The saturation field of a Heisenberg magnet on an infinite chain of linked triangles

Site i has spin sᵢ and spin vector Sᵢ (ħ = 1). H is the sum of h over all shifts of the site numbers by multiples of 3. When −BΣᵢ Sᵢᶻ is added, the fully polarized state is a ground state exactly when B ≥ B*. Enclose B* for
  (a) h = 2S₁·S₂ + 2S₁·S₃ + S₂·S₃ + 2S₃·S₄, with spin 5/2 on site 1; 1/2 on sites 2 and 3
  (b) h = 2S₁·S₂ + 2S₁·S₃ + S₂·S₃ + S₃·S₄, with spin 1 on sites 1 and 3; 3/2 on site 2
  (c) h = S₁·S₂ + S₁·S₃ + 3S₂·S₃ + S₃·S₄, with all spins 1

Bounds are rounded outwards (lower ones down, upper ones up). Percentages come from the rounded numbers as printed.

(a) Put nᵢ = sᵢ − Sᵢᶻ ≥ 0 and let J be the couplings. Counted from the polarized state, the energy is Σ Jnᵢnⱼ + Σ (B − Σⱼ Jsⱼ)nᵢ plus the transverse exchange. With |A|² = A†A, that exchange is the cross part of W/2, where
  W = (1/4)|S₁⁺ + 4S₂⁺|² + (1/12)|3S₁⁺ + 4S₃⁺|² + (30/19)|S₃⁺ + S₄⁺|² + (2/57)|4S₃⁺ + 3S₄⁺|² + |S₁⁺ + S₂⁺ + S₃⁺|² + translates.
The rest of W is Σ κᵢSᵢ⁻Sᵢ⁺, and Sᵢ⁻Sᵢ⁺ = nᵢ(2sᵢ + 1 − nᵢ) ≤ 2sᵢnᵢ. Both W and Σ Jnᵢnⱼ are nonnegative and can be dropped. So no number of flips lowers the energy once B ≥ Σⱼ Jsⱼ + κᵢsᵢ at every site:
site | Σⱼ Jsⱼ | κᵢ | field
1 | 3 | 1/4 + 3/4 + 30/19 + 6/19 + 1 = 74/19 | 242/19
2 | 11/2 | 4 + 1 = 5 | 8
3 | 21/2 | 4/3 + 30/19 + 32/57 + 1 = 85/19 | 242/19
So B* ≤ 242/19.

One magnon, made by Σ uᵢSᵢ⁻, lowers the energy if B < Σ Jsᵢsⱼ(uᵢ − uⱼ)²/Σ sᵢuᵢ². With u = (−1, 0, 5) in every cell,
  B* ≥ [(5/2)·1² + 5·6² + (1/4)·5²]/[(5/2)·1² + (1/2)·5²] = 151/12 ≥ 12.5833.

Hence 12.5833 ≤ B* ≤ 12.7369, a gap of 1.2% of the lower bound.

(b) Now
  W = (3/26)|S₁⁺ + 2S₂⁺|² + (10/39)|S₁⁺ + 3S₂⁺|² + (2/13)|S₁⁺ + 2S₃⁺|² + (3/26)|2S₁⁺ + 3S₃⁺|² + (1/6)|3S₃⁺ + 2S₄⁺|² + |S₁⁺ + S₂⁺ + S₃⁺|² + translates.
It is enough that B reach these fields:
site | Σⱼ Jsⱼ | κᵢ | field
1 | 6 | 3/26 + 10/39 + 2/13 + 6/13 + 2/3 + 1 = 69/26 | 225/26
2 | 3 | 6/13 + 30/13 + 1 = 49/13 | 225/26
3 | 9/2 | 8/13 + 27/26 + 3/2 + 1 = 54/13 | 225/26
So B* ≤ 225/26.

With u = (8, −2, −5) in every cell,
  B* ≥ [3·10² + 3·13² + (3/2)·3²]/[8² + (3/2)·2² + 5²] = 1641/190 ≥ 8.6368.

Hence 8.6368 ≤ B* ≤ 8.6539, a gap of 0.20% of the lower bound.

(c) Now
  W = (4/57)|3S₂⁺ + 2S₃⁺|² + (5/38)|4S₂⁺ + 3S₃⁺|² + (5/57)|S₃⁺ + 3S₄⁺|² + (7/38)|S₃⁺ + 4S₄⁺|² + |S₁⁺ + S₂⁺ + S₃⁺|² + translates.
It is enough that B reach these fields:
site | Σⱼ Jsⱼ | κᵢ | field
1 | 3 | 15/19 + 56/19 + 1 = 90/19 | 147/19
2 | 4 | 12/19 + 40/19 + 1 = 71/19 | 147/19
3 | 5 | 16/57 + 45/38 + 5/57 + 7/38 + 1 = 52/19 | 147/19
So B* ≤ 147/19.

With u = (−1, −3, 4) in every cell,
  B* ≥ [2² + 2·5² + 3·7²]/[1² + 3² + 4²] = 201/26 ≥ 7.7307.

Hence 7.7307 ≤ B* ≤ 7.7369, a gap of 0.080% of the lower bound.